Extended Bose–Hubbard model on the maple-leaf lattice at filling 1

Each site of the infinite maple-leaf lattice (the 3.3.3.3.6 tiling, whose bonds form disjoint hexagons, disjoint triangles and dimers) holds any number of bosons, n = b†b. A site has 2 hexagon bonds, 2 triangle bonds and 1 dimer bond.
H = −Σ_hexagon K_ij − Σ_triangle K_ij − 3 Σ_dimer K_ij + 12 Σ_hexagon n_i n_j + 12 Σ_triangle n_i n_j + 36 Σ_dimer n_i n_j + Σ u_i, with K_ij = b_i†b_j + h.c. and u = 30n(n − 1).
Bound e, the lowest energy per site at mean density ⟨n⟩ = 1.

Bounds and percentage ranges are rounded outwards (lower ends down, upper ends up). Gaps and other percentages come from the printed numbers.

Anderson's bound writes H as a sum of overlapping cluster Hamiltonians h, each at least its lowest level. A chemical potential handles the density: replacing u by v = u − 61n shifts e by −61. Each h conserves N = Σ n, so small N can be diagonalized (levels at or near the minimum are rounded down, to certified floors). For the tail of large N, h is bounded by a sum of one-site floors, since ±K_ij ≤ n_i + n_j, and n_i n_j ≥ 0.
A hexagon bond has h = −K₁₂ + 12n₁n₂ + (1/7)(v₁ + v₂). On |1, 1⟩, |2, 0⟩ (symmetrized) it is [−38/7, −2; −2, −62/7]. For N = 0…5 the lowest levels are 0, −9.714, −9.7771, −0.983, 16.165, 41.776. For whole n the floor is (30/7)n² − 14n ≥ 8n − 192/7 on each end, so h ≥ 8N − 384/7, which is at least −6.8572 from N = 6 on.
A triangle bond has the same h as a hexagon bond.
A dimer bond has 3 times the h of a hexagon bond.
So e ≥ 61 − 9.7771 − 9.7771 + 1/2 × (−29.3313) ≥ 26.780.

Trial states bound e from above. The best Gutzwiller product of one-site states that was found has n = 1. On-site energy 0, neighbours' interaction 42 and hopping 0 give e ≤ 42.000. Products of clusters of 2 sites, holding all the dimer bonds, give 41.292. Those of 4 sites, holding 1/4 of the hexagon bonds, 1/4 of the triangle bonds and all the dimer bonds, give 41.233. A pair gas starts from n = 1 everywhere, with energy 42. Exciting a bond to (|2, 0⟩ + |0, 2⟩)/√2 costs Δ = 48, 48 and 24, with matrix element τ = 2, 2 and 6 on hexagon, triangle and dimer bonds. Let ψ be the square root of a distribution that excites disjoint bonds with weight y² each, y = 0.039, 0.039 and 0.23. As ψ ≥ 0 and no off-diagonal element of H is positive, other hops can be dropped, and a bond that is excited with probability w adds at most w(Δ − 2τ/y). The monomer–dimer recursion gives w ≥ 0.001359, 0.001359 and 0.04969. With 1, 1 and 1/2 bonds per site that adds at most −0.848, so e ≤ 41.152.

In the table, a cluster's bonds first have equal weights within a class, each with its share of its ends. Then each u, n, K_ij and n_i n_j gets its own weight. The chemical potential is optimized for every entry. Sectors up to the listed N are certified one by one, on symmetric states, which hold the lowest level by Perron–Frobenius. A star is all the bonds at one site. A star's rim is the bonds among its tips. An asterisk means that the tail's floor is reached, so a higher N could do better. Gaps from the reweighted bounds to 41.152 are relative to T = 1.58, the size of the retained hopping energy in the pair gas.
clusters | sites | N ≤ | states in the largest sector | e ≥ (equal) | e ≥ (reweighted) | gap | seconds
bonds | 2, 2, 2 | 24 | 13 | 26.780 | 26.780 | 910% | 0.3
triangles | 3, 3 | 15 | 136 | 37.089 | 38.879 | 144% | 1
two triangles on one bond | 4, 4 | 26 | 3654 | 38.870 | 40.293* | 54% | 21
stars | 6 | 28 | 69224 | 29.687* | 29.751 | 722% | 59
stars with their rims | 6 | 22 | 80730 | 39.329* | 40.234* | 58% | 140

For the two triangles on one bond, leaving the weights of n, of u or of the bonds unoptimized gives 39.810, 39.281 or 39.732. With all weights free, also making equivalent sites agree on every P(n) up to n = 4 gives 40.349. Thus 40.349 ≤ e ≤ 41.152, and the Gutzwiller bound is too high by 53% to 105% of T.

With the hopping scaled by s, using reweighted triangles:
s | e ≥ | Gutzwiller e ≤ | its largest |⟨b⟩|
1/4 | 41.807 | 42.000 | 0
1/2 | 41.177 | 42.000 | 0
3/4 | 40.157 | 42.000 | 0
5/4 | 37.450 | 42.000 | 0
3/2 | 35.931 | 41.997 | 0.19
2 | 32.743 | 41.178 | 0.62
As e is concave in s, the true hopping energy at s = 1 is at least (32.743 − 41.152)/1 = −8.409 and at most (41.152 − 41.807)/0.75 < −0.873.